A Delsarte–Yudin test of a Reed–Solomon code of length 3 and dimension 3 over GF(5) as a ground state of −r on S¹¹

N = 125 classical particles lie on the unit sphere in ℝ¹², and r is the chord between two. The energy E sums −r over all 7750 pairs, and E₀ is its minimum. The candidate is the values of all polynomials of degree below 3 over GF(5) at 3 fixed points, with each symbol replaced by a vertex of a regular simplex in ℝ⁴ centred at 0 and the whole vector normalized.

Bounds are rounded outwards (lower ones down, upper ones up). Unlike other decimals, differences from a bound (also as percentages) use its printed value.

Words that differ in w places have the inner product 1 − (5/12)w. Any 3 symbols determine a word, so inclusion–exclusion counts its partners as 12 at w = 1, 48 at w = 2, 64 at w = 3.

With t = x·y = 1 − r²/2, a pair has f(t) = −(2 − 2t)^(1/2). The zonal polynomials of S¹¹ are P₁ = t, P₂ = (12t² − 1)/11, P₃ = (14t³ − 3t)/11, P₄ = (224t⁴ − 84t² + 3)/143, P₅ = (288t⁵ − 160t³ + 15t)/143, … Decimals are calculated from unrounded values, and then rounded.
t | partners n | f | P₂ | P₃ | P₄ | P₅
−1/4 | 64 | −1.58114 | −1/44 | 17/352 | −1/104 | −49/4576
1/6 | 48 | −1.29099 | −2/33 | −47/1188 | 68/11583 | 97/7722
7/12 | 12 | −0.912871 | 37/132 | 889/9504 | 229/92664 | −3073/123552
So E/N = ½ Σ n f = −87.0575. The candidate's structure factors S_k = 1 + Σ n P_k are S₁ = 0, S₂ = 0, S₃ = 875/264, S₄ = 5375/7722, S₅ = 2125/3432, so it's a 2-design. Any configuration's S_k are sums of squares, and for h = Σ c_k P_k,
2E/N = 125c₀ − h(1) + Σ n (f − h) + Σ_(k≥1) c_k S_k.
A bound needs h ≤ f and c₁, c₂, … ≥ 0.

Interpolating f at its own −1/4, −1/4, 1/6, 1/6, 7/12, 7/12 gives Newton coefficients −1.58114, 0.632456, 0.153338, 0.0827088, 0.0896185, 0.122412, and h = −1.39869 + 0.732055 P₁ + 0.177051 P₂ + 0.113457 P₃ + 0.0246505 P₄ + 0.0607811 P₅. It proves E₀/N ≥ −87.273, and misses the candidate by (c₃S₃ + c₄S₄ + c₅S₅)/2 ≈ 0.22.

In an ideal 4-design, the 124 partners would have Σt = −1, Σt² = 113/12, Σt³ = −1, Σt⁴ = 69/56. Radau quadrature puts them at −1 and the roots of 1414t² + 62t − 101, that is at −1, −0.2901, 0.2462, with weights 0.58, 57.44, 65.98. Let h touch f nearby. The divided differences of f at −1, −1/3, −1/3, 1/3, 1/3 are
order 0: −2, −1.63299, −1.63299, −1.1547, −1.1547
order 1: 0.55051, 0.612372, 0.717439, 0.866025
order 2: 0.0927933, 0.1576, 0.22288
order 3: 0.0486049, 0.0979199
order 4: 0.0369863
Newton's products expand as
t + 1 = 1 + P₁
(t + 1)(t + 1/3) = 5/12 + (4/3) P₁ + (11/12) P₂
(t + 1)(t + 1/3)² = 1/4 + (125/126) P₁ + (55/36) P₂ + (11/14) P₃
(t + 1)(t + 1/3)²(t − 1/3) = −1/1512 + (26/189) P₁ + (473/864) P₂ + (22/21) P₃ + (143/224) P₄
So h = −1.3987 + 0.727542 P₁ + 0.179566 P₂ + 0.0769371 P₃ + 0.0236118 P₄. The slack f − h = (t + 1)(t + 1/3)²(t − 1/3)² f⁽⁵⁾(ξ)/120 is nonnegative, like every derivative of f. Hence E₀/N ≥ (125c₀ − h(1))/2 ≈ (125 × (−1.3987) − (−0.39104))/2, and
−87.224 ≤ E₀/N ≤ −87.057.

These bounds differ by 0.167, which is 46% of the 0.365 saved over random positions. Of the slack, 0.7% comes from t = −1/4, 3.4% from t = 1/6, 13.9% from t = 7/12, 77.0% from S₃ and 5.0% from S₄. The candidate is not a ground state: numerical descent reaches a verified E/N ≤ −87.215, which is below the candidate's E/N by 0.158, or 95% of the gap. So −87.224 ≤ E₀/N ≤ −87.215.

Lower degrees give −88.04 (degree 1, contacts at −0.008), −87.45 (degree 2, contacts at −1, 0.068) and −87.23 (degree 3, contacts at −0.328, 0.229).